Choosing N-representability conditions beyond P, Q and G: 10 electrons in 8 orbitals of MnH(CO)₃ with its Mn–H bond stretched to 4.10 Å

MnH(CO)₃, tetrahedral at the metal, with its Mn–H bond stretched from 1.67 to 4.10 Å. Bond lengths in Å: C5–O6, C7–O8 1.15. We keep 10 electrons in 8 localized RHF/6-31G orbitals, and freeze the other 58. Filled in the mean field: 1 = sp(O8), 2 = π(C5–O6), 3 = π(C7–O8), 4 = d(Mn), 5 = s(H). Empty: 6 = π*(C5–O6), 7 = π*(C7–O8), 8 = s(Mn).

H = Σ h_pq E_pq + ½ Σ (pq|rs)(E_pq E_rs − δ_qr E_ps), where E_pq = a_p†a_q + b_p†b_q, and a and b annihilate up and down electrons. Our bounds are for this finite model, defined by these rounded integrals, with h_pq = h_qp, (pq|rs) = (qp|rs) = (rs|pq) and all others zero. Repulsion integrals under 8 were replaced by their mean field. All energies are in millihartree.
h11 = −3760, h22 = −2377, h33 = −3357, h44 = −2646, h55 = −1550, h66 = −2030, h77 = −2663, h88 = −1754, h13 = 2, h15 = −3, h18 = 42, h24 = −20, h25 = −18, h26 = −27, h34 = 8, h35 = 11, h37 = 338, h45 = −44, h46 = 21, h47 = −34, h48 = −67, h56 = −64, h57 = −139, h58 = −91, h67 = −11, h68 = 6, h78 = 26
(11|11) = 901, (11|22) = 105, (11|33) = 631, (11|44) = 159, (11|55) = 101, (11|66) = 117, (11|77) = 453, (11|88) = 147, (22|22) = 631, (22|33) = 116, (22|44) = 192, (22|55) = 112, (22|66) = 506, (22|77) = 132, (22|88) = 175, (33|33) = 631, (33|44) = 193, (33|55) = 112, (33|66) = 132, (33|77) = 507, (33|88) = 175, (44|44) = 754, (44|55) = 162, (44|66) = 261, (44|77) = 262, (44|88) = 315, (55|55) = 364, (55|66) = 133, (55|77) = 133, (55|88) = 198, (66|66) = 534, (66|77) = 155, (66|88) = 217, (77|77) = 534, (77|88) = 217, (88|88) = 253
(13|13) = 74, (17|17) = 40, (26|26) = 144, (37|37) = 144, (46|46) = 13, (47|47) = 15, (48|48) = 15, (56|56) = 13, (57|57) = 13, (58|58) = 42
(11|18) = −20, (11|26) = 9, (11|34) = −14, (11|35) = −14, (11|37) = −200, (11|47) = 28, (11|57) = 38, (11|58) = 10, (11|78) = −10, (22|26) = −118, (22|37) = 11, (22|45) = 8, (22|46) = 30, (22|56) = 44, (22|58) = 12, (22|68) = −13, (33|18) = −11, (33|26) = 11, (33|37) = −118, (33|45) = 8, (33|47) = 31, (33|57) = 44, (33|58) = 12, (33|78) = −13, (44|26) = 41, (44|37) = 42, (44|45) = 15, (44|46) = −68, (44|47) = −71, (44|48) = 67, (44|56) = 14, (44|57) = 15, (44|58) = 44, (44|68) = −16, (44|78) = −17, (55|26) = 12, (55|37) = 12, (55|45) = −15, (55|56) = −40, (55|57) = −40, (55|58) = −66, (55|67) = 8, (55|68) = 18, (55|78) = 18, (66|26) = 18, (66|37) = 16, (66|45) = 9, (66|46) = 26, (66|47) = −13, (66|56) = 46, (66|58) = 14, (66|68) = −17, (77|26) = 16, (77|37) = 18, (77|45) = 10, (77|46) = −13, (77|47) = 28, (77|57) = 46, (77|58) = 14, (77|78) = −17, (88|26) = 31, (88|37) = 31, (88|46) = −13, (88|47) = −13, (88|48) = 9, (88|58) = 15
(13|17) = −52, (24|26) = 12, (25|26) = 14, (34|37) = 13, (35|37) = 14, (46|47) = 8, (46|48) = −9, (47|48) = −10, (56|57) = 8, (56|58) = 17, (57|58) = 17

How cheaply can we bound the energy E of the lowest singlet to within 0.1? The variational 2-RDM (two-electron reduced density matrix) lower bound, or bootstrap, is a semidefinite program. Its unknowns are the one- and two-body moments (expectation values), and it minimizes ⟨H⟩ under conditions that the true state meets. The moments that it finds, the minimizer, need not be those of any state. They can be taken real, and averaged over spin rotations. We start with the sum rules ⟨N⟩ = 10, ⟨E_pq N⟩ = 10⟨E_pq⟩ and ⟨S²⟩ = 0, and with ⟨O†O⟩ ≥ 0 for every O that removes two electrons (the P condition), adds two (Q) or moves one (G). At each step we try further conditions, going on to larger ones, up to a limit, if none gains much. We shortlist them by their results, and from that list keep the cheapest that meets the target, or else the cheapest that gains at least three quarters as much as the best.

For orbital 1, say, α1 = a1†a1, β1 = b1†b1, α1′ = 1 − α1, n1 = E11, m1 = 2 − n1, S1 is its spin, and z1, s1 and d1 project on zero, single and double occupation. A configuration lists the number of electrons in each orbital. The upper bound comes from a trial state, here the lowest singlet eigenvector, at −16764.783. Its main configurations, with their weights rounded down, are 22222000 94.0%, 20222200 2.0%, 22022020 2.0%, 22220002 0.45%, 22220101 0.23%, 22220011 0.21%. Numbers are computed in floating point unless they are called proved. Proved bounds are rounded outwards. Unproved energies and gains can be off by 1 in their last digit, as we round them so that they add up. Working uses the printed numbers, an expectation value given without working uses the unrounded moments, and a 0 may be a small number rounded.

Step 1. P, Q and G give −16766.295, which leaves a gap of 1.512. We show a few of the moments, rounded, in units of 10⁻⁴. We mostly pick ones that differ a lot from the trial state's, or that a test below depends on.
moment | meaning | trial state | minimizer
m2m4 | holes in π(C5–O6) times holes in d(Mn) | 1 | 60
m4n6 | holes in d(Mn) times electrons in π*(C5–O6) | 11 | 103
m4n7 | holes in d(Mn) times electrons in π*(C7–O8) | 12 | 104
m4n8 | holes in d(Mn) times electrons in s(Mn) | 15 | 100
n6n7 | electrons in π*(C5–O6) times electrons in π*(C7–O8) | 30 | 136
E64 | an electron from d(Mn) to π*(C5–O6) | −43 | 22
E74 | an electron from d(Mn) to π*(C7–O8) | 23 | 95
Against the trial state, the minimizer changes the terms of H that move no electrons by +3.47. Among the others, it saves most on moving an electron from d(Mn) to π*(C7–O8) (−0.49), then an electron from d(Mn) to π*(C5–O6) (−0.49), then a pair from π(C7–O8) to π*(C7–O8) (−0.46).
With K = n6 + n7 + n8 electrons excited, ⟨K(K − 1)⟩/⟨K⟩ would be 1 for double excitations alone. It is 1.00 in the trial state and 1.28 in the minimizer, whose excitations come in larger bunches.

Erdahl's T1 condition is ⟨O†O + OO†⟩ ≥ 0 for any sum O of products of three annihilators. The three-body terms cancel. T2 is like T1, but for products of a creator followed by two annihilators. The negative eigenvalues of the whole T1 matrix, over spin orbitals, add up to −627 in those units, with most weight on products of the orbitals 478 (16%), 468 (16%), 477 (7%) and 458 (7%). Those of T2 add up to −3325, led by 5†48 (4%), 3†47 (4%), 2†46 (4%) and 2†48 (3%).

To find the numbered tests, we scan thousands of simple inequalities at the minimizer, and pick a few that it breaks, favouring short ones with a large estimated gain. For contrast, we sometimes add one that it meets.

(1) This tests a diagonal element of T2 on π(C5–O6), d(Mn) and s(Mn), with u = b2†a4a8, writing (u,v) for ⟨u†v + vu†⟩.
(u,u) = ⟨β2′α4α8 + β2α4′α8′⟩ = ⟨½ m4 − ¼ m2m4 + ¼ m2n8 − ¼ m4n8 + ⅓ S2·S4 + ⅓ S2·S8 + ⅓ S4·S8⟩ = ½(58) − ¼(60) + ¼(8) − ¼(100) + ⅓(0) + ⅓(1) + ⅓(−1) = −9, which is impossible. The trial state gives 6. Mixing in 9/15 ≈ 60% of the trial state would repair it, so alone it can close at most that much of the gap.

(2) An odd number of electrons in d(Mn), π*(C5–O6) and s(Mn) leaves a net spin. With Y = m4 − n6 − n8 + 1 and T = S4 + S6 + S8, Y + 2Tz is odd, so its square is at least 1, and averaging over rotations gives 3Y² + 4T² ≥ 3.
⟨Y²⟩ = ⟨1 + 3 m4 − n6 − n8 + 2 z4 + 2 d6 + 2 d8 − 2 m4n6 − 2 m4n8 + 2 n6n8⟩ = 10000 + 3(58) − 532 − 186 + 2(23) + 2(221) + 2(63) − 2(103) − 2(100) + 2(76) = 9816
⟨T²⟩ = ⟨¾ s4 + ¾ s6 + ¾ s8 + 2 S4·S6 + 2 S4·S8 + 2 S6·S8⟩ = ¾(13) + ¾(90) + ¾(60) + 2(−5) + 2(−1) + 2(−16) ≈ 78
⟨3Y² + 4T² − 3⟩ = 3(9816) + 4(78) − 30000 = −240, which is impossible. The trial state gives 91. So alone it can close at most 240/331 ≈ 73% of the gap.

Braces limit O to some orbitals. Three sets in braces give the orbitals for each of O's three factors. We can ask that a few orbitals have a positive reduced density matrix, with only the electron numbers and spins that the other orbitals can complete. Its higher moments are new unknowns, shared with any other condition on those orbitals.
A condition's cost is its number of Lagrange multipliers: one for an equation or inequality, and r(r + 1)/2 for each spin block with r rows, which makes 6304 for P, Q and G. Its least eigenvalue is that of its matrix at the current minimizer, in the moments' units, with a row for each distinct product of operators. Its gain is the rise in the bound when we add it and solve again. A density matrix has a row for each allowed state. Higher moments are chosen to make the least eigenvalue as large as possible, even where kept conditions share them.
To search for good orbitals for a type of condition, we estimate the gains of many choices, solve with up to three of the most promising, and list the best. Other candidates may just take the orbitals of a numbered test. In all we solve with 11 conditions, and list 8.
condition | cost | least eigenvalue | gain
(1) alone | 1 | – | 0.024
(2) alone | 1 | – | 0.039
T2 on {2}†{4}{8} | 4 | −9.9 | 0.028
density matrix of {4,6,8} | 105 | −0.80 | 0.118
density matrix of {4,5,8} | 105 | −0.91 | 0.202
T2 on {4,5,7}†{4}{4,6,7,8} | 276 | −14 | 0.179
T1 on {4,5,6}{4,7,8}{4,6,7,8} | 616 | −21 | 0.355
T1 on {2,4,6,7,8} | 875 | −23 | 0.400
We keep T1 on {4,5,6}{4,7,8}{4,6,7,8}, and the gap falls to 1.157.

Step 2.
moment | meaning | trial state | minimizer
m2m4 | holes in π(C5–O6) times holes in d(Mn) | 1 | 47
m4n6 | holes in d(Mn) times electrons in π*(C5–O6) | 11 | 81
n6n7 | electrons in π*(C5–O6) times electrons in π*(C7–O8) | 30 | 136
E64 | an electron from d(Mn) to π*(C5–O6) | −43 | 5
E74 | an electron from d(Mn) to π*(C7–O8) | 23 | 72
⟨K(K − 1)⟩/⟨K⟩ is 1.32, against 1.00 in the trial state.

The negative eigenvalues of T1 add up to −369, led by 358 (9%), 466 (9%), 477 (8%) and 258 (8%). Those of T2 add up to −2289, led by 2†46 (4%), 3†47 (4%), 4†46 (2%) and 4†47 (2%).

(3) This tests the amplitude for moving a pair from π(C5–O6) to π*(C5–O6) with the T2 operators u = b2†a4a6, v = b6†a2a4 and w = b4†a2a8.
(u,u) = ⟨β2′α4α6 + β2α4′α6′⟩ = ⟨½ m4 − ¼ m2m4 + ¼ m2n6 − ¼ m4n6 + ⅓ S2·S4 + ⅓ S2·S6 + ⅓ S4·S6⟩ = 204
(v,v) = ⟨α2α4β6′ + α2′α4′β6⟩ = ⟨1 − ½ m2 − ½ m4 − ½ n6 + ¼ m2m4 + ¼ m2n6 + ¼ m4n6 + ⅓ S2·S4 + ⅓ S2·S6 + ⅓ S4·S6⟩ = 9738
(w,w) = ⟨α2β4′α8 + α2′β4α8′⟩ = ⟨½ m2 − ¼ m2m4 − ¼ m2n8 + ¼ m4n8 + ⅓ S2·S4 + ⅓ S2·S8 + ⅓ S4·S8⟩ = 216
(u,v) = ⟨a6†b6†b2a2⟩ = ⟨½ E62²⟩ = −1435
(u,w) = 0
(v,w) = ⟨−a8†b6†b4a4⟩ = ⟨−½ E64E84⟩ = −116
For O = 13u + 2v + w, (O,O) = 169(204) + 4(9738) + 216 + 52(−1435) + 26(0) + 4(−116) = −1440, which is impossible. The trial state gives 1208.

Doublet or quartet limits O to that spin.
We solve with 12 conditions, and list 7.
condition | cost | least eigenvalue | gain
(3) with any coefficients | 6 | −8.8 | 0.040
density matrix of {2,4,6} | 105 | −1.1 | 0.119
doublet T2 on {2,4,6}†{2,6}{4,8} | 300 | −9.3 | 0.046
T2 on {2,6}†{2,4}{4,6,8} | 308 | −9.4 | 0.057
T1 on {4,6}{2,4,8}{2,5,6,8} | 480 | −17 | 0.222
T1 on {2,3,4,5,6} | 875 | −16 | 0.192
T1 on {2,4,6,7,8} | 875 | −17 | 0.165
We keep T1 on {4,6}{2,4,8}{2,5,6,8}, and the gap falls to 0.935.

Step 3. The unit is now 10⁻⁵.
moment | meaning | trial state | minimizer
z4 | d(Mn) empty | 79 | 145
m4m5 | holes in d(Mn) times holes in s(H) | 15 | 370
m4n7 | holes in d(Mn) times electrons in π*(C7–O8) | 125 | 677
E73² | a pair from π(C7–O8) to π*(C7–O8) | −28337 | −28592
E74n6 | an electron from d(Mn) to π*(C7–O8), times electrons in π*(C5–O6) | 195 | 1030
⟨K(K − 1)⟩/⟨K⟩ is 1.15, against 1.00 in the trial state.

The negative eigenvalues of T1 add up to −2153, led by 477 (12%), 358 (7%), 478 (7%) and 258 (6%). Those of T2 add up to −14296, led by 3†47 (5%), 5†47 (2%), 7†58 (2%) and 7†37 (2%).

(4) This tests the amplitude for moving an electron from d(Mn) to π*(C7–O8) with the T2 operators u = b4†a4a6 and v = b7†a4a6.
(u,u) = ⟨α4β4′α6 + α4′β4α6′⟩ = ⟨½ m4 − z4 + ⅔ S4·S6⟩ = ½(400) − 145 + ⅔(−52) ≈ 20.3
(v,v) = ⟨α4α6β7′ + α4′α6′β7⟩ = ⟨½ n6 − ¼ m4n6 + ¼ m4n7 − ¼ n6n7 + ⅓ S4·S6 + ⅓ S4·S7 + ⅓ S6·S7⟩ = ½(5167) − ¼(431) + ¼(677) − ¼(802) + ⅓(−52) + ⅓(−11) + ⅓(−134) ≈ 2379
(u,v) = ⟨b7†b4α4′ − b7†b4α6⟩ = ⟨½ E74m4 − ⅓ E74n6 − ⅙ E64E76⟩ = ½(−32) − ⅓(1030) − ⅙(−333) ≈ −304
For O = 8u + v, (O,O) = 64(20.3) + 2379 + 16(−304) ≈ −1186, which is impossible. The trial state gives 2203.

Three-positivity is ⟨O†O⟩ ≥ 0 for every O with terms of degree one and three, with the three-body moments as new unknowns.
We solve with 23 conditions, and list 12. From a long list like this one we also drop some at random, but never the best of all.
condition | cost | least eigenvalue | gain
density matrix of {3,4,7} | 105 | −6.6 | 0.059
T1 on {3,4,5,7} | 220 | −88 | 0.056
(4) for every choice of orbitals | 336 | – | 0.008
T2 on {4,6,7} | 423 | −27 | 0.018
T1 on {1,3,4,5,7} | 875 | −117 | 0.144
T1 on {2,3,4,5,6} | 875 | −16 | 0.018
T2 on {2,4,5,6,7}†{4,8}{6,7} | 1030 | −39 | 0.034
T1 on {2,3}{4,5,6,7}{4,5,6,7,8} | 1386 | −60 | 0.065
T1 on {1,3,4,5,7,8} | 2695 | −133 | 0.200
quartet T2 on {2,3,4,5,7,8}†{3,5,6,7,8}{4,5,6,7,8} | 4095 | −89 | 0.186
three-positivity on {4,6,7,8} | 5732 | −89 | 0.257
T1 on {2,3,6,7,8}{2,3,5,6,7,8}{3,4,5,6,7,8} | 6195 | −117 | 0.229
The last addition has cut the gain of T1 on {2,3,4,5,6} from 0.192 to 0.018. We keep T1 on {1,3,4,5,7,8}, and the gap falls to 0.735.

Step 4. The unit is now 10⁻⁴.
moment | meaning | trial state | minimizer
m4 | holes in d(Mn) | 18 | 32
m4m5 | holes in d(Mn) times holes in s(H) | 1 | 32
m4n7 | holes in d(Mn) times electrons in π*(C7–O8) | 12 | 38
E62² | a pair from π(C5–O6) to π*(C5–O6) | −2843 | −2863
E85² | a pair from s(H) to s(Mn) | −1365 | −1434
Against the trial state, the minimizer changes the terms of H that move no electrons by +1.97. Among the others, it saves most on moving a pair from s(H) to s(Mn) (−0.29), then a pair from π(C5–O6) to π*(C5–O6) (−0.28), then an electron from d(Mn) to π*(C5–O6) (−0.27).

The negative eigenvalues of T1 add up to −119, led by 468 (8%), 268 (8%), 568 (6%) and 578 (6%). Those of T2 add up to −791, led by 4†46 (2%), 8†58 (2%), 5†48 (2%) and 4†47 (2%).

The Brillouin conditions are ⟨[H, E_pq]⟩ = 0, which holds in any eigenstate. The stability condition is ⟨[O†, [H, O]]⟩ ≥ 0 for every combination O of the E_pq, which keeps N and S and so can't lower the energy.
We solve with 13 conditions, and list 10.
condition | cost | least eigenvalue | gain
Brillouin conditions | 28 | – | 0.003
three-positivity on {4,6,7} | 1094 | −1.4 | 0.015
density matrices of {2,4,6,7} and {4,6,7,8} | 1804 | −0.19 | 0.289
stability condition | 2080 | – | 0.000
doublet T2 on {2,4,5,6}†{2,4,5,6,8}{2,4,5,6,8} | 5050 | −3.7 | 0.039
T2 on {2,4,5,6,7,8}†{6,8}{2,4,5,6,8} | 5559 | −3.3 | 0.053
three-positivity on {4,6,7,8} | 5732 | −5.3 | 0.191
T2 on {4,5,6,7,8}†{4,5,6,7}{3,4,5,6,7,8} | 15365 | −7.6 | 0.130
doublet T2 on {2,4,5,6,8}†{2,5,6,7,8}{2,4,5,6,7,8} | 15400 | −12 | 0.250
all of T1 | 15792 | −6.0 | 0.188
We keep the density matrices of {2,4,6,7} and {4,6,7,8}, and the gap falls to 0.446.

Step 5.
moment | meaning | trial state | minimizer
m4 | holes in d(Mn) | 18 | 28
m5 | holes in s(H) | 245 | 262
n8 | electrons in s(Mn) | 167 | 180
E64 | an electron from d(Mn) to π*(C5–O6) | −43 | −34
E73² | a pair from π(C7–O8) to π*(C7–O8) | −2834 | −2851

The negative eigenvalues of T1 add up to −61, led by 268 (14%), 578 (11%), 266 (8%) and 568 (7%). Those of T2 add up to −387, led by 7†37 (4%), 5†26 (3%), 3†37 (3%) and 5†58 (3%).

We solve with 11 conditions, and list 8.
condition | cost | least eigenvalue | gain
Brillouin conditions | 28 | – | 0.003
density matrices of {1,5,6}, {1,5,8}, {2,5,6} and {3,5,7} | 420 | −0.10 | 0.019
density matrix of {3,4,6,7} | 902 | −0.10 | 0.073
doublet T2 on {2,4,5,6,7,8}†{4,5}{4,5,6,7,8} | 4656 | −2.2 | 0.014
three-positivity on {3,4,6,7} | 5732 | −6.8 | 0.063
quartet T2 on {4,5,6,7,8}†{1,3,4,5,6,7,8}{2,3,4,5,6,7,8} | 9870 | −2.9 | 0.060
doublet T2 on {2,4,5,6,8}†{2,5,6,7,8}{2,4,5,6,7,8} | 15400 | −6.1 | 0.088
all of T1 | 15792 | −4.4 | 0.099
We keep doublet T2 on {2,4,5,6,8}†{2,5,6,7,8}{2,4,5,6,7,8}, and the gap falls to 0.358.

Step 6. The unit is now 10⁻⁵.
moment | meaning | trial state | minimizer
m4 | holes in d(Mn) | 185 | 263
z1 | sp(O8) empty | 31 | 33
S1·S6 | spin correlation of sp(O8) and π*(C5–O6) | 0 | −10
S4·S6 | spin correlation of d(Mn) and π*(C5–O6) | −3 | −37
E73² | a pair from π(C7–O8) to π*(C7–O8) | −28337 | −28520

The negative eigenvalues of T1 add up to −376, led by 268 (12%), 266 (11%), 578 (10%) and 568 (8%).

(5) Let T = S1 + S2 + S6, the spin of sp(O8), π(C5–O6) and π*(C5–O6), and X = s6 − s1 − s2. If just 6 is singly occupied, X = 1 and a spin is left over, so T² ≥ ¾. Otherwise X ≤ 0. So T² ≥ ¾X.
⟨T² − ¾X⟩ = ⟨(3/2) s1 + (3/2) s2 + 2 S1·S2 + 2 S1·S6 + 2 S2·S6⟩ = (3/2)(2) + (3/2)(207) + 2(0) + 2(−10) + 2(−141) = 11.5, so it holds. The trial state gives 20.

(6) The spin of π*(C5–O6) can couple to sp(O8) only while that holds one electron, and S1·S6 is −¾ in a singlet and ¼ in a triplet. So S1·S6 ≥ −¾ s1.
⟨¾ s1 + S1·S6⟩ = ¾(2) + (−10) = −8.5, which is impossible. The trial state gives 0.4.

We solve with 10 conditions, and list 8.
condition | cost | least eigenvalue | gain
(6) alone | 1 | – | 0.001
Brillouin conditions | 28 | – | 0.002
(6) for every choice of orbitals | 56 | – | 0.001
density matrix of {1,2,6} | 105 | −0.36 | 0.001
density matrix of {3,4,6,7} | 902 | −0.97 | 0.063
stability condition | 2080 | – | 0.000
T1 on {4,5,6}{2,3,6,7}{2,3,4,5,7,8} | 3951 | −28 | 0.035
all of T1 | 15792 | −31 | 0.059
We keep the density matrix of {3,4,6,7}, and the gap falls to 0.295.

Step 7.
moment | meaning | trial state | minimizer
m5 | holes in s(H) | 2451 | 2573
n8 | electrons in s(Mn) | 1668 | 1764
S1·S6 | spin correlation of sp(O8) and π*(C5–O6) | 0 | −10
E73² | a pair from π(C7–O8) to π*(C7–O8) | −28337 | −28438
E81E16 | electrons from sp(O8) to s(Mn) and from π*(C5–O6) to sp(O8) | 0 | 9
Against the trial state, the minimizer changes the terms of H that move no electrons by +0.963. Among the others, it saves most on moving a pair from π(C7–O8) to π*(C7–O8) (−0.146), then a pair from s(H) to s(Mn) (−0.141), then an electron from π(C7–O8) to π*(C7–O8) (−0.089).

The negative eigenvalues of T1 add up to −309, led by 578 (13%), 268 (12%), 266 (12%) and 568 (7%). Those of T2 add up to −2622, led by 3†37 (3%), 5†37 (3%), 7†37 (3%) and 3†35 (3%).

(7) This tests the amplitude for moving an electron from π*(C5–O6) to s(Mn) with the T2 operators u = b1†a1a6 and v = b1†a1a8.
(u,u) = ⟨α1β1′α6 + α1′β1α6′⟩ = ⟨½ m1 − z1 + ⅔ S1·S6⟩ = ½(67) − 33 + ⅔(−10) ≈ −6.2, which is already impossible
(v,v) = ⟨α1β1′α8 + α1′β1α8′⟩ = ⟨½ m1 − z1 + ⅔ S1·S8⟩ = ½(67) − 33 + ⅔(4) ≈ 3.2
(u,v) = ⟨−a8†a6α1′ + a8†a6β1′⟩ = ⟨⅙ E86m1 − ⅓ E81E16⟩ = ⅙(−4) − ⅓(9) ≈ −3.7
For O = 3u + v, (O,O) = 9(−6.2) + 3.2 + 6(−3.7) ≈ −75, which is impossible. The trial state gives 2.5.

We solve with 7 conditions, and list 5.
condition | cost | least eigenvalue | gain
(7) alone | 1 | – | 0.003
(7) with any coefficients | 3 | −6.9 | 0.003
density matrix of {3,5,7,8} | 902 | −0.86 | 0.035
T1 on {1,2,4,5,6,7,8} | 6958 | −22 | 0.034
doublet T2 on {1,3,4,5,6,7,8}†{1,3,5,7}{1,3,4,5,6,7,8} | 39340 | −51 | 0.070
We keep doublet T2 on {1,3,4,5,6,7,8}†{1,3,5,7}{1,3,4,5,6,7,8}, and the gap falls to 0.225.

Step 8.
moment | meaning | trial state | minimizer
m4 | holes in d(Mn) | 185 | 218
m5 | holes in s(H) | 2451 | 2548
n8 | electrons in s(Mn) | 1668 | 1733
E62² | a pair from π(C5–O6) to π*(C5–O6) | −28434 | −28485
E85² | a pair from s(H) to s(Mn) | −13648 | −13899

The negative eigenvalues of T1 add up to −261, led by 268 (15%), 266 (13%), 267 (9%) and 578 (8%). Those of T2 add up to −1415, led by 2†37 (4%), 5†26 (3%), 2†27 (3%) and 3†23 (3%).

We solve with 5 conditions, and list 4.
condition | cost | least eigenvalue | gain
density matrix of {1,6,7,8} | 902 | −0.06 | 0.001
density matrix of {3,5,7,8} | 902 | −0.12 | 0.008
doublet T2 on {2,3,5,6,7}†{2,3,5}{3,5,6,7,8} | 8515 | −15 | 0.000
all of T1 | 15792 | −25 | 0.043
We keep all of T1, and the gap falls to 0.182.

We stop here, at our limit of eight steps.

T2′ extends T2 by letting each of its two squares add its own single annihilators, on any of the same orbitals, to O.
These eight additions cost 77029, and fall short of the target. Leaving out each addition in turn would lose 0.000, 0.000, 0.000, 0.077, 0.039, 0.007, 0.060 and 0.043. For comparison, P, Q and G would leave 0.547 with all of T1 at a cost of 15792, or 0.059 with all of T2′ at a cost of 164856.

For the conditions that we kept, the Lagrange multipliers write H as a constant plus terms with nonnegative expectation values (a sum-of-squares certificate, too long to print). Rounding them and the trial state, checking in exact arithmetic and rounding the result outwards proves −16764.966 ≤ E ≤ −16764.783.
Evaluating the certificate in the trial state shows where the remaining gap is, rounded so as to add up: 0.004 in P, 0.020 in Q, 0.021 in G, 0.025 in the density matrices of {2,4,6,7} and {4,6,7,8}, 0.041 in doublet T2 on {2,4,5,6,8}†{2,5,6,7,8}{2,4,5,6,7,8}, 0.005 in the density matrix of {3,4,6,7}, 0.037 in doublet T2 on {1,3,4,5,6,7,8}†{1,3,5,7}{1,3,4,5,6,7,8} and 0.029 in all of T1. The other conditions have under 0.001 each.